A one-dimensional cluster A₄B₂ with contact forces

The real line holds four bosons A of mass 2 and two bosons B of mass 9. H = Σpᵢ²/2mᵢ + Σgᵢⱼδ(xᵢ − xⱼ) over 15 pairs (ħ = 1), where g(AA) = −1, g(AB) = −4 and g(BB) = 1. Is A₄B₂ stable, and where is the bottom E of its spectrum?

Decimal bounds, including those on the margin of stability, are rounded outwards (lower ones down, upper ones up). Percentages come from the printed bounds.

A pair of reduced mass μ has the cusp exp(−κ|x|), with κ = −μg: κ(AA) = 1 × 1 = 1, κ(AB) = 4 × 18/11 = 72/11 and κ(BB) = −1 × 9/2 = −9/2. So A₂ is bound at −½ × 1 × 1 = −1/2 and AB is bound at −½ × 72/11 × 4 = −144/11.

Hall–Post: the internal kinetic energy is the sum of the pairs' relative ones with weights (mᵢ + mⱼ)/26, and each weight divides that pair's energy. Dropping the BB repulsion leaves E ≥ −6 × (1/2)/(2/13) − 8 × (144/11)/(11/26) = −64623/242 ≥ −267.0372.

Barta: E is at least the least Hψ/ψ of any positive ψ. The product ψ of the 15 cusps cancels every δ, and decays in each gap at the rate a = Σκ of the pairs spanning it. With vᵢ = −∂ᵢ ln ψ/mᵢ, the nine orderings up to reflection have
ordering | a | v | Hψ/ψ = −Σ½mv² | probability, rounded to sum to 1
AAAABB | 177/11, 332/11, 465/11, 576/11, 477/22 | −177/22, −155/22, −133/22, −111/22, 75/22, 53/22 | −123317/484 | 0.0403
AAABAB | 177/11, 332/11, 465/11, 543/22, 477/22 | −177/22, −155/22, −133/22, 43/22, 3/2, 53/22 | −95093/484 | 0.0854
AAABBA | 177/11, 332/11, 465/11, 543/22, 177/11 | −177/22, −155/22, −133/22, 43/22, 21/22, 177/22 | −114677/484 | 0.1151
AABAAB | 177/11, 332/11, 565/22, 543/22, 477/22 | −177/22, −155/22, 1/2, 1/2, 3/2, 53/22 | −69749/484 | 0.1406
AABABA | 177/11, 332/11, 565/22, 543/22, 177/11 | −177/22, −155/22, 1/2, 1/2, 21/22, 177/22 | −89333/484 | 0.1895
AABBAA | 177/11, 332/11, 565/22, 332/11, 177/11 | −177/22, −155/22, 1/2, −1/2, 155/22, 177/22 | −111797/484 | 0.0775
ABAAAB | 177/11, 543/22, 565/22, 543/22, 477/22 | −177/22, −21/22, −1/2, 1/2, 3/2, 53/22 | −47285/484 | 0.1720
ABAABA | 177/11, 543/22, 565/22, 543/22, 177/11 | −177/22, −21/22, −1/2, 1/2, 21/22, 177/22 | −6079/44 | 0.1158
BAAAAB | 477/22, 543/22, 565/22, 543/22, 477/22 | −53/22, −3/2, −1/2, 1/2, 3/2, 53/22 | −27701/484 | 0.0638
The least value, in AAAABB, proves E ≥ −123317/484 ≥ −254.7872. The probabilities go as 1/Πa, halved for AABBAA, ABAABA and BAAAAB with no separate mirror image, and averaging with their unrounded values gives E ≤ −163.9092.

The v need not be a gradient. Squaring ∂ᵢ + mᵢvᵢ proves E ≥ −max Σ½mv² whenever the separation speeds of two neighbours, before and after their exchange, add up to at least −2g: 2 for AA, 8 for AB and −2 for BB. The optimum rounds to this, with v reversed and negated in mirror images.
ordering | v | Σ½mv²
AAAABB | −6.98, −5.98, −4.98, −3.98, 2.94, 1.94 | 180.954
AAABAB | −7.48, −6.48, −5.48, 0.66, 1.74, 3.27 | 181.07705
AAABBA | −7.09, −6.09, −5.09, 1.73, 0.73, 7.2 | 180.9704
AABAAB | −7.72, −6.72, −1.17, 0.69, 1.69, 3.84 | 180.60425
AABABA | −7.62, −6.62, −0.6, 0.58, 1.92, 7.77 | 180.8069
AABBAA | −7.16, −6.16, 0.5, −0.5, 6.16, 7.16 | 180.6724
ABAAAB | −7.92, −2.84, −0.39, 0.61, 1.61, 4.19 | 181.14035
ABAABA | −7.9, −2.48, −0.5, 0.5, 2.48, 7.9 | 180.6736
BAAAAB | −4.42, −1.5, −0.5, 0.5, 1.5, 4.42 | 180.8276
In AABABA, for instance, AA has 2 × 1 = 2, AB has 6.02 + 1.98 = 8 with ABAABA, BA has 1.18 + 6.82 = 8 with AAABBA, AB has 1.34 + 6.66 = 8 with AABBAA and BA has 5.85 + 2.15 = 8 with AABAAB. Hence E ≥ −181.14035.

For an upper bound, let the rate in a gap depend freely on the two groups that it separates: a = 15.2 for A–A₃B₂, 28.9 for B–A₄B, 28.5 for A₂–A₂B₂, 31.4 for AB–A₃B, 49.4 for B₂–A₄, 39.9 for A₃–AB₂ and 32.2 for A₂B–A₂B.
ordering | probability, rounded to sum to 1 | v | Σ½mv² | contacts Σga
AAAABB | 0.0582 | −7.6, −6.65, −5.7, −4.75, 41/18, 289/90 | 226.8 | −15.2 − 28.5 − 39.9 − 197.6 + 28.9 = −252.3
AAABAB | 0.0916 | −7.6, −6.65, −5.7, 17/18, 1.25, 289/90 | 186.4 | −15.2 − 28.5 − 159.6 − 125.6 − 115.6 = −444.5
AAABBA | 0.1741 | −7.6, −6.65, −5.7, 17/18, 1.8, 7.6 | 210.8 | −15.2 − 28.5 − 159.6 + 31.4 − 60.8 = −232.7
AABAAB | 0.1135 | −7.6, −6.65, −37/90, 0.4, 1.25, 289/90 | 150.9 | −15.2 − 114 − 128.8 − 31.4 − 115.6 = −405
AABABA | 0.2158 | −7.6, −6.65, −37/90, 0.4, 1.8, 7.6 | 175.2 | −15.2 − 114 − 128.8 − 125.6 − 60.8 = −444.4
AABBAA | 0.1188 | −7.6, −6.65, −37/90, 37/90, 6.65, 7.6 | 205.5 | −15.2 − 114 + 32.2 − 114 − 15.2 = −226.2
ABAAAB | 0.1030 | −7.6, −1.8, −0.4, 0.4, 1.25, 289/90 | 120.6 | −60.8 − 125.6 − 32.2 − 31.4 − 115.6 = −365.6
ABAABA | 0.0979 | −7.6, −1.8, −0.4, 0.4, 1.8, 7.6 | 145.0 | −60.8 − 125.6 − 32.2 − 125.6 − 60.8 = −405
BAAAAB | 0.0271 | −289/90, −1.25, −0.4, 0.4, 1.25, 289/90 | 96.25 | −115.6 − 31.4 − 32.2 − 31.4 − 115.6 = −326.2
The unrounded entries give E ≤ −175.2178, and sums of 3, 8 and 24 such functions, which lack in–out correlation between identical particles, give −176.5553, −176.9905 and −177.3113 (1.3 s).

Against E ≤ −177.3113, relative gaps are 51% for Hall–Post, 44% for Barta and 2.0% for the unrounded v, whose bound is −180.8525 (20 ms). Dropping the BB repulsion lowers that to −190.755. Uncertified, the optimum's multipliers (and the trial state) give probability 0.220 (0.221) to AABABA, 0.205 (0.181) to AAABBA and 0.135 (0.121) to AABBAA, the trial state's three likeliest orderings, while ⟨δ⟩ is 6.93 (6.88) for AA, 10.27 (10.10) for AB and 8.60 (10.10) for BB.

The same bound on the fragments gives thresholds of at least −121.1178 for A + A₃B₂, at least −77.7317 for B + A₄B, at least −71.4985 for A₂ + A₂B₂, at least −64.5507 for AB + A₃B, at least −60.1574 for A₂B + A₂B, at least −32.9388 for A₃ + AB₂ and −5 for B₂ + A₄. So A₄B₂ is stable, by at least 56.1935, or about 32% of |E|.